Band minimum with Rashba spin–orbit coupling and a Zeeman term, in a rectangular lattice with plane group pm

A spin-½ particle in the infinite plane has H = p² + 0.3 p₁σy − 0.3 p₂σx + 0.05 σz + V, where p₁ and p₂ are the components of −i∇ along ∇x and across it (on the side of ∇y), and

V = −0.8 C₁ − 0.8 C₂ − C₃
C₁ = cos y
C₂ = sin y
C₃ = cos x cos y

The coordinates are the phases bᵢ·r of the cell's reciprocal basis, so ∇² = ∂x² + 2∂y², with energies in units of ħ²b₁²/2m. Reciprocal vectors G = (h, j) have integer entries, and |G|² = h² + 2j². Bound its least energy E₁ over all Bloch vectors. Γ is the point k = 0.

Bounds are rounded outwards (lower ones down, upper ones up), and squared distances are rounded up. Percentages come from the printed numbers.

Term by term V ≥ −(0.8×1 + 0.8×1 + 1×1) = −2.6, and subdividing the cell proves V ≥ v = −1.97. First bound E₀, the least energy of p² + V, whose eigenfunction is positive and so fully symmetric.

function | t = p² | mean square
f₁ = 1 | 0 | 1
f₂ = cos x | 1 | 1/2
f₃ = cos y | 2 | 1/2
f₄ = sin y | 2 | 1/2
f₅ = cos x cos y | 3 | 1/4
f₆ = cos 2y | 8 | 1/2
f₇ = sin 2y | 8 | 1/2
f₈ = cos x cos 2y | 9 | 1/4

C₁f₁ = f₃
C₂f₁ = f₄
C₃f₁ = f₅
Vf₁ = −0.8 f₃ − 0.8 f₄ − f₅
C₁f₃ = (1/2) f₁ + (1/2) f₆
C₂f₃ = (1/2) f₇
C₃f₃ = (1/2) f₂ + (1/2) f₈
Vf₃ = −0.4 f₁ − 0.5 f₂ − 0.4 f₆ − 0.4 f₇ − 0.5 f₈

Orthogonal to f₁ and f₃, p² + V ≥ t + v ≥ 1 − 1.97 = −0.97. So E = −1.07 is a lower bound if the Schur complement of p² + V − E on f₁ and f₃ is nonnegative. Each other function lowers that by at most the product of its couplings over t + v − E, which leaves [[a, b], [b, c]], with
a = 1.07 − 0.32/1.1 − 0.25/2.1 ≥ 0.66
c = 1.535 − 0.125/0.1 − 0.16/7.1 − 0.0625/8.1 ≥ 0.2547
b = −0.4
As a > 0 and ac ≥ b², E₀ ≥ −1.07. From above, f₁ + u f₃ has energy (−0.8 u + u²)/(1 + 0.5 u²), and u = 0.37 gives E₀ ≤ −0.148. More functions give −0.39273 ≤ E₀ ≤ −0.39272.

Without V the least energy is min [p² − √(0.09 p² + 0.0025)] = −0.05, so E₁ ≥ −2.0200. Multiplying the minimizing spinor plane wave by that eigenfunction gives E₁ ≤ E₀ − 0.05 ≤ −0.4427. Completing squares, H = (p₁ + 0.15σy)² + (p₂ − 0.15σx)² − 0.045 + 0.05σz + V. A gauge field, even a matrix one, can't bring the kinetic energy below that of the spinor's modulus, so this diamagnetic inequality gives E₁ ≥ E₀ − 0.045 − 0.05 ≥ −0.4878. Or give a share s of p² to the spin terms and the rest to V, and add the two parts' least energies. These rows include the best of s = 0.1, 0.2, …, 0.9:

s | spin part ≥ | lattice part ≥ | E₁ ≥
0.2 | −0.1181 | −0.4806 | −0.5987
0.4 | −0.0674 | −0.6098 | −0.6772

V's symmetries, with the spin turned to match and time reversed for each reflection, leave 1/2 of the zone, a quadrilateral with corners X = (1/2, 0), X′ = (−1/2, 0), S = (1/2, 1/2) and S′ = (−1/2, 1/2). Keep 130 spinor waves, and use H ≥ p² − 0.3 |p| − 2.02 on the rest, with |p| ≥ |G| − max |k|, in a Schur complement at energy 0.8, to get a lower matrix. Cut the domain into cells, and let μ be the lower matrix's least eigenvalue at k, which is at most the lowest band there. For any point c, μ − |k − c|² is concave in k, so its least value at the corners bounds the whole cell. With rounded entries, eight triangles give E₁ ≥ −0.5054:

corners | μ there | c | squared distance to c | least difference
(0, 0), X′, (0, 1/4) | −0.4581, −0.3803, −0.4240 | (−0.17, 0.09) | 0.0451, 0.1251, 0.0801 | −0.5054
(0, 1/4), X′, (−1/2, 1/4) | −0.4240, −0.3803, −0.3460 | (−0.22, 0.14) | 0.0726, 0.1176, 0.1026 | −0.4979
(0, 1/4), (−1/2, 1/4), S′ | −0.4240, −0.3460, −0.2959 | (−0.17, 0.32) | 0.0387, 0.1187, 0.1737 | −0.4696
(0, 1/4), (0, 1/2), S′ | −0.4240, −0.3616, −0.2959 | (−0.16, 0.33) | 0.0384, 0.0834, 0.1734 | −0.4693
(0, 1/4), S, (0, 1/2) | −0.4240, −0.2959, −0.3616 | (0.16, 0.33) | 0.0384, 0.1734, 0.0834 | −0.4693
X, (0, 0), (0, 1/4) | −0.3803, −0.4581, −0.4240 | (0.17, 0.09) | 0.1251, 0.0451, 0.0801 | −0.5054
X, (1/2, 1/4), (0, 1/4) | −0.3803, −0.3460, −0.4240 | (0.22, 0.14) | 0.1176, 0.1026, 0.0726 | −0.4979
(1/2, 1/4), S, (0, 1/4) | −0.3460, −0.2959, −0.4240 | (0.17, 0.32) | 0.1187, 0.1737, 0.0387 | −0.4696

Ritz's value at about (0.008, 0), found by the bisection below, gives E₁ ≤ −0.458039. The slack is the distance to the best upper bound, as a share of E₀ − E₁ ≈ 0.0653. Now bisect the worst cell repeatedly, each half keeping its parent's bound if that is better. Here the corner values and distances aren't rounded.

method | E₁ ≥ | slack | time
diamagnetic | −0.4878 | 46% | –
sharing, s = 0.2 | −0.5987 | 215% | –
two triangles | −0.7167 | 396% | 18 ms
eight triangles | −0.5043 | 71% | 0.1 s
30 triangles | −0.4613 | 5.0% | 0.5 s
120 triangles | −0.458041 | 0.0031% | 2.2 s

So −0.458041 ≤ E₁ ≤ −0.458039. At Γ the band is at least −0.458029, so the minimum isn't there. The spin terms gain between 1.30 and 1.31 times what they do without V. At other couplings:

spin–orbit terms times | E₀ − E₁ | without V | a near-best k
0.5 | [0.0537, 0.0538] | 0.0500 | (0, 0)
1 | [0.0653, 0.0654] | 0.0500 | (0.01, 0)
1.5 | [0.0927, 0.0928] | 0.0630 | (0.18, 0)